Two-photon Rabi model: which of two sectors lies lower

A doublet (σz = ±1, σ₊ = σ₋† = |↑⟩⟨↓|) couples to an untruncated oscillator a. In units of a's quantum,
H = a†a + 0.1σz + 0.2(a² + a†²)(σ₊ + σ₋).
E₁ is the lowest energy among the states that H connects to |0,↓⟩ (no quanta), and E₂ the same for |1,↓⟩. Enclose E₂ − E₁.

Bounds are rounded outwards (lower ones down, upper ones up), and pivots are rounded down. Gaps come from the printed numbers.

First sector. a²σ₊ annihilates |0,↓⟩, and a†²σ₊ and a†²σ₋ alternately generate |0,↓⟩, |2,↑⟩, |4,↓⟩, |6,↑⟩, |8,↓⟩, …. In this chain d(n) = ⟨n|H|n⟩ and β(n) = ⟨n−1|H|n⟩², counting sites from 0.
|4j,↓⟩: d(2j) = 4j − 0.1, β(2j) = 0.04(4j)(4j−1).
|4j+2,↑⟩: d(2j+1) = (4j+2) + 0.1 = 4j + 2.1, β(2j+1) = 0.04(4j+2)(4j+1).
Thus d = −0.1, 2.1, 3.9, 6.1, 7.9, 10.1, 11.9, 14.1, … and β = 0, 0.08, 0.48, 1.2, 2.24, 3.6, 5.28, 7.28, ….

Second sector. a²σ₊ annihilates |1,↓⟩, and a†²σ₊ and a†²σ₋ alternately generate |1,↓⟩, |3,↑⟩, |5,↓⟩, |7,↑⟩, |9,↓⟩, ….
|4j+1,↓⟩: d(2j) = (4j+1) − 0.1 = 4j + 0.9, β(2j) = 0.04(4j+1)(4j).
|4j+3,↑⟩: d(2j+1) = (4j+3) + 0.1 = 4j + 3.1, β(2j+1) = 0.04(4j+3)(4j+2).
Thus d = 0.9, 3.1, 4.9, 7.1, 8.9, 11.1, 12.9, 15.1, … and β = 0, 0.24, 0.8, 1.68, 2.88, 4.4, 6.24, 8.4, ….

In the first sector, ψ = (50, −7, 1) has Σψ² = 2550 and Σdψ² = −250 + 102.9 + 3.9 = −143.2, and the links subtract 2(350√0.08 + 7√0.48) ≥ 207.6, so ⟨H⟩ ≤ (−143.2 − 207.6)/2550 ≤ −0.137. For any weight q > 0, a link can lower the energy by at most qψ(n)² + (β/q)ψ(n−1)², by a completed square. So H ≥ diag R, with R(n) = d(n) − q(n) − β(n+1)/q(n+1) and q(0) = 0. In the second sector, q(2j) = 0.64(4j+1) and q(2j+1) = 0.64(4j+3) give, for n ≥ 1,
R(2j) = 4j + 0.9 − 0.64(4j+1) − 0.0625(4j+2) = 1.19j + 0.135,
R(2j+1) = 4j + 3.1 − 0.64(4j+3) − 0.0625(4j+4) = 1.19j + 0.93.
Beyond site 3, R(n) ≥ R(4) = 2.515 ≥ x = 0.784, so there the pivots of H − x, eliminated inwards by p(n) = d(n) − x − β(n+1)/p(n+1), are at least q(n). From q(4) = 5.76, rounding down:
p(3): 6.316 − 2.88/5.76 → 5.816
p(2): 4.116 − 1.68/5.816 → 3.827
p(1): 2.316 − 0.8/3.827 → 2.106
p(0): 0.116 − 0.24/2.106 → 0.002
All are positive, so E₂ ≥ 0.784 > −0.137 ≥ E₁.

Conversely, for E₂, ψ = (20, −5, 1) has Σψ² = 426 and Σdψ² = 360 + 77.5 + 4.9 = 442.4, and the links subtract 2(100√0.24 + 5√0.8) ≥ 106.92, so ⟨H⟩ ≤ (442.4 − 106.92)/426 ≤ 0.788. For E₁, q(2j) = 0.8(4j) and q(2j+1) = 0.8(4j+2) give
R(2j) = 4j − 0.1 − 0.8(4j) − 0.05(4j+1) = 0.6j − 0.15,
R(2j+1) = 4j + 2.1 − 0.8(4j+2) − 0.05(4j+3) = 0.6j + 0.35.
Beyond site 3, R(n) ≥ R(4) = 1.05 ≥ x = −0.139, and from q(4) = 6.4:
p(3): 6.239 − 2.24/6.4 → 5.889
p(2): 4.039 − 1.2/5.889 → 3.835
p(1): 2.239 − 0.48/3.835 → 2.113
p(0): 0.039 − 0.08/2.113 → 0.001
Hence 0.921 ≤ E₂ − E₁ ≤ 0.788 + 0.139 = 0.927.

With more digits, and the two gaps' sum relative to the splitting of about 0.924:
last site kept | E₁ | E₂ | both gaps/splitting | decided | time
1 | [−0.1384, −0.1357] | [0.783, 0.796] | 0.017 | yes | 6 ms
2 | [−0.13790, −0.13775] | [0.78573, 0.78673] | 0.0012 | yes | 6 ms
3 | [−0.1378668, −0.1378601] | [0.785978, 0.786043] | 7.8e-5 | yes | 5 ms
So 0.923838 ≤ E₂ − E₁ ≤ 0.923910 from the last row, against 1 without the coupling. The last row's upper states have ⟨a†a⟩ ≈ 0.0376 and ⟨σz⟩ ≈ −0.965, against ⟨a†a⟩ ≈ 1.11 and ⟨σz⟩ ≈ −0.897 (uncertified).

With the couplings scaled by λ:
λ | E₂ − E₁
0.25 | [0.995, 0.996]
0.5 | [0.981, 0.982]
0.75 | [0.958, 0.959]
1 | [0.923, 0.924]
1.25 | [0.877, 0.878]
1.5 | [0.816, 0.817]
2 | [0.629, 0.630]